Delsarte–Yudin bounds for 41 particles on the sphere S² with the Yukawa repulsion exp(−4r)/r

N = 41 classical particles lie on the unit sphere in ℝ³, and r is the chord between two. The energy E sums exp(−4r)/r over all 820 pairs, and E₀ is its minimum.

Bounds are rounded outwards (lower ones down, upper ones up). Gaps come from the printed bounds, and shares of the gap are rounded so that they add up.

Write exp(−4r)/r as f(t), with t = x·y = 1 − r²/2. The zonal polynomials of S² are P₁ = t, P₂ = (3t² − 1)/2, P₃ = (5t³ − 3t)/2, P₄ = (35t⁴ − 30t² + 3)/8, P₅ = (63t⁵ − 70t³ + 15t)/8, P₆ = (231t⁶ − 315t⁴ + 105t² − 5)/16, P₇ = (429t⁷ − 693t⁵ + 315t³ − 35t)/16, … By the addition theorem, each structure factor S_k = 1 + (2/41) Σ_pairs P_k(t) is a sum of squares. For h = Σ c_k P_k,
E = 840.5 c₀ − 20.5 h(1) + Σ_pairs (f − h) + 20.5 Σ_(k≥1) c_k S_k,
so E₀ ≥ 840.5 c₀ − 20.5 h(1) if h ≤ f and c₁, c₂, … ≥ 0.

Where should h touch f? The uniform moments are ⟨t^j⟩ = 0, 1/3, 0, 1/5, 0, 1/7, 0, 1/9, 0, … If S₁ to S_m vanished, a particle's 40 partners would have Σ t^j = 41⟨t^j⟩ − 1 = −1, 38/3, −1, 36/5, −1, 34/7, −1, 32/9, −1, … up to j = m. Rule m, the Gauss or Radau quadrature for these sums, puts w partners at each root t of a polynomial. As f's derivatives are nonnegative, its Hermite interpolant there is an h ≤ f. Each has c_k ≥ 0, and proves E₀ ≥ 20.5 Σ w f. The last column is the rule's own 1 + Σ w P_(m+1)(t), which no real configuration can make negative. The table skips some m, and its entries are calculated from the unrounded t and w.
m | polynomial | t (w) | f(t) | lower bound | S_(m+1)
1 | 40t + 1 | −1/40 (40) | 0.002274 | 1.8 | −19
2 | (t + 1)(117t − 35) | −1 (9.98), 0.299 (30.02) | 0.0001677, 0.007412 | 4.5 | −20
3 | 111t² + 6t − 35 | −0.589 (19.93), 0.535 (20.07) | 0.0004486, 0.02192 | 9.2 | −14
4 | (t + 1)(175t² − 58t − 35) | −1 (4.42), −0.311 (20.39), 0.643 (15.19) | 0.0001677, 0.0009495, 0.04021 | 12.93 | −14
7 | 875t⁴ + 140t³ − 690t² − 60t + 63 | −0.868 (6.8), −0.370 (12.77), 0.282 (12.89), 0.796 (7.53) | 0.0002272, 0.0008043, 0.006904, 0.1217 | 20.86 | −7.7
8 | (t + 1)(1323t⁴ − 308t³ − 882t² + 132t + 63) | −1 (1.54), −0.737 (8.62), −0.214 (12.1), 0.371 (11.15), 0.813 (6.59) | 0.0001677, 0.0003104, 0.001259, 0.01003, 0.1419 | 21.823 | −6.6
9 | 1008t⁵ + 315t⁴ − 980t³ − 210t² + 180t + 15 | −0.914 (4.44), −0.577 (9.02), −0.079 (10.9), 0.435 (9.66), 0.823 (5.99) | 0.0002039, 0.0004625, 0.001911, 0.01336, 0.1561 | 22.330 | −3.4
10 | (t + 1)(2541t⁵ + 105t⁴ − 2310t³ − 70t² + 385t + 5) | −1 (0.95), −0.834 (5.55), −0.479 (8.75), −0.013 (10), 0.459 (8.96), 0.826 (5.79) | 0.0001677, 0.0002456, 0.0005976, 0.002366, 0.01499, 0.1607 | 22.463 | 1.0
At m = 11, the rule has a root outside (−1, 1). Rule 10 has S₁₂ = 12, S₁₃ = −1.1, S₁₄ = −2.6, S₁₅ = 0.28, S₁₆ = 0.49.

For an explicit h of degree 7, round the nodes to −0.9, −0.9, −0.4, −0.4, 0.3, 0.3, 0.8, 0.8 (doubled where h is tangent). Calculated unrounded and shown to 5 decimals, f's divided differences are
order 0: 0.00021, 0.00021, 0.00074, 0.00074, 0.00744, 0.00744, 0.12597, 0.12597
order 1: 0.00049, 0.00106, 0.00203, 0.00957, 0.03046, 0.23707, 1.11167
order 2: 0.00114, 0.00195, 0.01076, 0.02984, 0.41322, 1.74919
order 3: 0.00161, 0.00734, 0.02726, 0.31948, 2.67193
order 4: 0.00478, 0.0166, 0.24352, 1.96038
order 5: 0.00985, 0.13348, 1.43071
order 6: 0.07272, 0.76308
order 7: 0.40609
h = 0.00021 + 0.00049(t + 0.9) + 0.00114(t + 0.9)² + 0.00161(t + 0.9)²(t + 0.4) + 0.00478(t + 0.9)²(t + 0.4)² + 0.00985(t + 0.9)²(t + 0.4)²(t − 0.3) + 0.07272(t + 0.9)²(t + 0.4)²(t − 0.3)² + 0.40609(t + 0.9)²(t + 0.4)²(t − 0.3)²(t − 0.8)
= −0.00061 + 0.0111t + 0.07517t² + 0.01233t³ − 0.32166t⁴ − 0.11272t⁵ + 0.56003t⁶ + 0.40609t⁷
= 0.04012 + 0.10555 P₁ + 0.13299 P₂ + 0.12712 P₃ + 0.10103 P₄ + 0.06899 P₅ + 0.03879 P₆ + 0.01515 P₇.
Here f − h = (t + 0.9)²(t + 0.4)²(t − 0.3)²(t − 0.8)² f⁽⁸⁾(ξ)/40320 ≥ 0, h(1) = 0.6297 and E₀ ≥ 20.8.

Rule 10 violates S₁₃ ≥ 0. Linear programs go further, with h ≤ f proved in interval arithmetic.
degree | k > 10 held at S_k ≈ 0 | nearest shells t (w) with w ≥ 0.01, uncertified | lower bound | next S_k ≤ −0.002 (k ≤ 30) | seconds
13 | 13 | −0.011 (9.96), 0.46 (8.94), 0.826 (5.79) | 22.465 | S₁₄ = −3.7 | 0.04
14 | 13, 14 | 0.013 (9.12), 0.464 (8.77), 0.827 (5.76) | 22.477 | S₁₅ = −3.3 | 0.04
15 | 13, 14, 15 | 0.072 (6.39), 0.47 (8.5), 0.827 (5.74) | 22.490 | S₁₆ = −3.9 | 0.04
16 | 13, 14, 15, 16 | 0.195 (3.4), 0.48 (7.91), 0.828 (5.7) | 22.505 | S₁₇ = −3.6 | 0.05
30 | 13, 14, 15, 16, 17, 18, 19, 22, 26, 27, 28, 29, 30 | 0.375 (4.73), 0.519 (4.87), 0.829 (5.63) | 22.528 | – | 0.1

The best of 1000 numerical descents has, numerically, the point group D3h, 7 kinds of site and the Delaunay coordinations 5 (×12), 6 (×29), with t from −1 to 0.853. Its verified energy gives 22.528 ≤ E₀ ≤ 22.698. Relative to the upper bound, the gap is 92% at degree 1, 80% at 2, 59% at 3, 43% at 4, 8.1% at 7, 3.9% at 8, 1.6% at 9, 1.0% at 10, 1.0% at 13, 0.97% at 14, 0.92% at 15, 0.85% at 16 and 0.75% at 30.

Of the remaining gap of 0.170, Σ (f − h) supplies 52.3% (all shares are uncertified, and from unrounded values). Here the trial's pairs are assigned to the relaxed optimum's nearest shell in t, for the first 7 of 13:
r | partners, relaxed | partners, trial | share of gap
0.586 | 5.63 | 5.71 | 50.3%
0.981 | 4.87 | 5.12 | 1.5%
1.118 | 4.73 | 2.2 | under 0.1%
1.164 | 0.013 | 2.63 | under 0.1%
1.410 | 7.43 | 6.73 | 0.3%
1.552 | 3.39 | 4.24 | 0.2%
1.705 | 1.94 | 1.32 | under 0.1%
The S_k supply 47.7%, with 12.0% from those that the next table leaves out. Forbidding P_k at degree 30 adds the last column to the relative gap. A 0 means zero within the solvers' tolerance.
k | c_k | relaxed S_k | trial S_k | share of gap | loss
1 | 0.126 | 0 | 0 | 0% | 98%
2 | 0.163 | 0 | 0.00044 | 0.9% | 87%
6 | 0.0728 | 0 | 0.010 | 9.0% | 21%
7 | 0.0444 | 0 | 0.0090 | 4.8% | 12%
8 | 0.0233 | 0 | 0.016 | 4.4% | 6.1%
9 | 0.00970 | 0 | 0.0062 | 0.7% | 2.7%
10 | 0.00256 | 0 | 0.13 | 4.0% | 0.39%
11 | 0 | 3.1 | 4.0 | 0% | 0
12 | 0 | 7.0 | 5.1 | 0% | 0
13 | 0.000883 | 0 | 0.28 | 3.0% | 0.11%
15 | 0.00175 | 0 | 0.42 | 8.9% | 0.12%

No slack term can exceed the gap, so a ground state has every r ≥ 0.36 (by interval bounds on the last f − h; the trial's least is 0.542) and S₁ ≤ 0.170/(20.5c₁) ≤ 0.066, or |Σx| ≤ 1.7.